Sturmian bounds for H₆⁵⁺ as a piece of the face-centred cubic lattice

Nuclei 1–6, each of charge 1, are fixed at (0,0,0), (0,1,1), (1,0,1), (1,1,0), (1,1,2) and (2,2,2), in units of 2.5/√2. An electron in ℝ³, at distances r₁, …, r₆ from them, has H = −½Δ − 1/r₁ − … − 1/r₆ in atomic units. We enclose its ground energy E.

Bounds are rounded outwards (lower ones down, upper ones up), and the ratios Mv/v up for E's lower bound and down for its upper one. Gaps and percentages of −E come from the printed bounds.

The point group Cs makes the sites within {2,3} equivalent. The table gives the distances Rᵢⱼ, the potential of the other charges Zⱼ, and ⟨H⟩ (rounded up) in each nucleus's own 1s orbital. Distances, overlaps and matrices are shown rounded, but used unrounded.
site | to 1 | to 2 | to 3 | to 4 | to 5 | to 6 | Σ Zⱼ/Rᵢⱼ | 1s energy
1 | 0 | 2.5 | 2.5 | 2.5 | 4.33 | 6.12 | 1.59 | −2.06
2 | 2.5 | 0 | 2.5 | 2.5 | 2.5 | 4.33 | 1.83 | −2.29
4 | 2.5 | 2.5 | 2.5 | 0 | 3.54 | 4.33 | 1.71 | −2.18
5 | 4.33 | 2.5 | 2.5 | 3.54 | 0 | 2.5 | 1.71 | −2.18
6 | 6.12 | 4.33 | 4.33 | 4.33 | 2.5 | 0 | 1.26 | −1.74
Site 2 gives E ≤ −2.29, and merging all 6 units of charge gives E ≥ −18.

In the inner product of −½Δ + k²/2, k/rᵢ = Σₙ Pᵢₙ/n, where Pᵢₙ projects on the n² Sturmians of shell n about site i (hydrogen orbitals, all with exponent k). So H ≥ −k²/2 exactly when K = Σ ZᵢPᵢₙ/n is at most k (Birman–Schwinger). Past shell N, replacing 1/n by 1/(N+1) raises K and gives a lower bound on E, while replacing it by 0 gives an upper bound. As Σₙ Pᵢₙ = 1, either leaves a finite matrix.

For N = 1, K ≤ 3 + ½Σ ZᵢPᵢ₁, and that sum's nonzero eigenvalues are those of Mᵢⱼ = S(Rᵢⱼ)Zⱼ, with the overlap S(R) = (1+kR)e^(−kR). For a positive v, the top one lies between the least and greatest (Mv)ᵢ/vᵢ (Collatz–Wielandt). At k = 3.55, S(2.5) = 0.0014 and the rest are under 0.0005. With v = 1 the greatest ratio is 1.006. So K ≤ 3 + 1.006/2 ≤ 3.55, and E ≥ −6.30125.
For the upper bound, K ≥ Σ ZᵢPᵢ₁. At k = 1.42, S(2.5) = 0.131, S(3.54) = 0.040, S(4.33) = 0.015 and S(6.12) = 0.0016. Here are M, with its columns summed over equivalent sites, and a v:
M | 1 | 2,3 | 4 | 5 | 6 | v | Mv/v
1 | 1 | 0.261 | 0.131 | 0.015 | 0.002 | 3 | 1.495
2 | 0.131 | 1.131 | 0.131 | 0.131 | 0.015 | 4 | 1.428
4 | 0.131 | 0.261 | 1 | 0.040 | 0.015 | 3 | 1.524
5 | 0.015 | 0.261 | 0.040 | 1 | 0.131 | 3 | 1.447
6 | 0.002 | 0.031 | 0.015 | 0.131 | 1 | 1 | 1.564
So K reaches 1.428 ≥ 1.42, and E ≤ −1.0082.

More shells, with k tuned, give these bounds in interval arithmetic. Only functions invariant under Cs are needed, as the ground state is positive.
N | functions | tail 6/(N+1) | lower | upper | gap/(−E) | time
1 | 5 | 3 | −6.14 | −1.03 | 197% | 40 ms
2 | 21 | 2 | −3.63 | −1.56 | 80% | 40 ms
3 | 54 | 3/2 | −2.88 | −2.05 | 32% | 40 ms
4 | 110 | 6/5 | −2.70 | −2.34 | 14% | 50 ms
6 | 315 | 6/7 | −2.621 | −2.543 | 3.0% | 0.1 s
8 | 684 | 2/3 | −2.609 | −2.587 | 0.85% | 0.6 s
11 | 1650 | 1/2 | −2.6042 | −2.5960 | 0.32% | 5.2 s
From N = 6 to 11 the gap falls like N^−3.7. The upper bound passes site 2's −2.29 by N = 4. An uncertified Ritz calculation in 294 Gaussians gives −2.6011.

A cut only misprices the weight beyond it. Here, uncertified, are the N = 11 trial state's weights ⟨Pᵢₙ⟩ in percent, the Gaussians' ⟨1/rᵢ⟩ = −∂E/∂Zᵢ, and the same derivative of the N = 2 lower bound.
site | n=1 | 2 | 3 | 4 | 5 | 6 | 7 | 8 | n>8 | ⟨1/rᵢ⟩ | at N=2
1 | 6.1 | 15.8 | 30.9 | 30.1 | 11.0 | 2.2 | 1.2 | 0.9 | 1.8 | 0.478 | 1.15
2 | 20.6 | 29.3 | 30.2 | 15.1 | 1.8 | 1.1 | 0.6 | 0.4 | 0.9 | 0.683 | 1.29
4 | 11.3 | 22.0 | 32.8 | 24.5 | 5.4 | 1.1 | 0.9 | 0.6 | 1.4 | 0.559 | 1.17
5 | 6.8 | 14.0 | 26.4 | 30.6 | 15.6 | 3.1 | 0.9 | 0.6 | 2.0 | 0.467 | 1.02
6 | 0.1 | 0.8 | 4.0 | 12.9 | 24.8 | 28.6 | 17.9 | 5.2 | 5.7 | 0.252 | 0.852
So ⟨−½Δ⟩ ≈ −2.601 + 0.478 + 2×0.683 + 0.559 + 0.467 + 0.252 ≈ 0.52. Cutting only some sites from 8 shells to 2 drops the lower bound from −2.609 to −2.843 for {6} (9.0% of −E), −2.716 for {5} (4.1%), −2.704 for {1} (3.7%), −2.698 for {2,3} (3.4%) and −2.676 for {4} (2.6%).

Taking one nucleus away, with the others fixed, releases its repulsion less the rise in E:
removed | N | new E | repulsion lost | net energy released
1 | 10 | [−2.2022, −2.1929] | [1.5942, 1.5943] | [1.182, 1.201]
2 | 8 | [−2.078, −2.055] | [1.8309, 1.8310] | [1.281, 1.313]
4 | 10 | [−2.149, −2.137] | [1.7137, 1.7138] | [1.246, 1.267]
5 | 14 | [−2.2138, −2.2094] | [1.7137, 1.7138] | [1.318, 1.332]
6 | 10 | [−2.3610, −2.3542] | [1.2561, 1.2562] | [1.006, 1.022]
Losing nucleus 5 provably releases most among these.